Model of an ion on sidebands of two modes: third level of a sector

A doublet (σz = ±1, σ₊ = σ₋† = |↑⟩⟨↓|) couples to untruncated oscillators a and b. In units of a's quantum,
H = a†a + b†b + 1.5σz + 0.3(a²σ₊ + a†²σ₋) + 0.2(b†σ₊ + bσ₋).
Enclose the third-lowest eigenvalue E among the states that H connects to |1,0,↓⟩ (one quantum in a, none in b).

Bounds are rounded outwards (lower ones down, upper ones up). Gaps and percentage errors come from the printed numbers.

a²σ₊ annihilates |1,0,↓⟩, and b†σ₊ and a†²σ₋ alternately generate |1,0,↓⟩, |1,1,↑⟩, |3,1,↓⟩, |3,2,↑⟩, |5,2,↓⟩, …. In this chain d(n) = ⟨n|H|n⟩ and β(n) = ⟨n−1|H|n⟩², counting sites from 0.
|2j+1,j,↓⟩: d(2j) = (2j+1) + j − 1.5 = 3j − 0.5, β(2j) = 0.09(2j+1)(2j).
|2j+1,j+1,↑⟩: d(2j+1) = (2j+1) + (j+1) + 1.5 = 3j + 3.5, β(2j+1) = 0.04(j+1).
Thus d = −0.5, 3.5, 2.5, 6.5, 5.5, 9.5, 8.5, 12.5, … and β = 0, 0.04, 0.54, 0.08, 1.8, 0.12, 3.78, 0.16, ….

For any weight q > 0, a link can lower the energy by at most qψ(n)² + (β/q)ψ(n−1)², by a completed square. So H ≥ diag R, with R(n) = d(n) − q(n) − β(n+1)/q(n+1) and q(0) = 0. For the tail, q(2j) = 0.25(2j+1) and q(2j+1) = 0.25(j+1) give, for n ≥ 1,
R(2j) = 3j − 0.5 − 0.25(2j+1) − 0.16 = 2.5j − 0.91,
R(2j+1) = 3j + 3.5 − 0.25(j+1) − 0.36(2j+2) = 2.03j + 2.53.
Beyond site 5, R(n) ≥ R(6) = 6.59 ≥ x = 3.884, so there the pivots of H − x, eliminated inwards by p(n) = d(n) − x − β(n+1)/p(n+1), are at least q(n). From q(6) = 1.75, rounding down:
p(5): 5.616 − 3.78/1.75 → 3.456
p(4): 1.616 − 0.12/3.456 → 1.581
p(3): 2.616 − 1.8/1.581 → 1.477
p(2): −1.384 − 0.08/1.477 → −1.439
p(1): −0.384 + 0.54/1.439 → −0.009
p(0): −4.384 + 0.04/0.009 → 0.06
With two negative pivots, Sylvester's law of inertia allows at most two levels below x, so E ≥ 3.884.

Cutting the chain after site 5 can only raise each level (Ritz). At x = 3.886, rounding up:
p(5): 5.614 → 5.614
p(4): 1.614 − 0.12/5.614 → 1.593
p(3): 2.614 − 1.8/1.593 → 1.485
p(2): −1.386 − 0.08/1.485 → −1.439
p(1): −0.386 + 0.54/1.439 → −0.01
p(0): −4.386 + 0.04/0.01 → −0.386
Three are negative, so E < 3.886.

Likewise, with more digits and enough sites to converge, for levels 1 to 4:
level | uncoupled | lower | upper
1 | −0.5 | −0.5105 | −0.5104
2 | 2.5 | 2.0982 | 2.0983
3 | 3.5 | 3.8845 | 3.8846
4 | 5.5 | 4.5640 | 4.5641
Levels 3 and 4 stay at least 0.679 apart.

Levels 2 to 4 have the mean spacing D ≈ 1.23. Each row is a separate certificate, whose pivots keep more digits than the worked ones.
last site kept | lower (pivots) | upper (chain cut there) | gap/D | time
2 | 3.863 | 3.896 | 0.027 | 3 ms
3 | 3.8816 | 3.8894 | 0.0063 | 4 ms
4 | 3.88369 | 3.88466 | 7.9e-4 | 4 ms
5 | 3.884476 | 3.884548 | 5.9e-5 | 4 ms
6 | 3.88452716 | 3.88452798 | 6.7e-7 | 4 ms
7 | 3.884527839 | 3.884527886 | 3.8e-8 | 3 ms

The uncertified eigenvector's largest weights are 78% on |1,1,↑⟩ and 20% on |3,1,↓⟩, with ⟨a†a⟩ ≈ 1.44, ⟨b†b⟩ ≈ 1.01 and ⟨σz⟩ ≈ 0.578. Second-order perturbation theory about site 1 gives 3.5 + 0.04/4 + 0.54/1 ≈ 4.050, which is too high by 13% of D.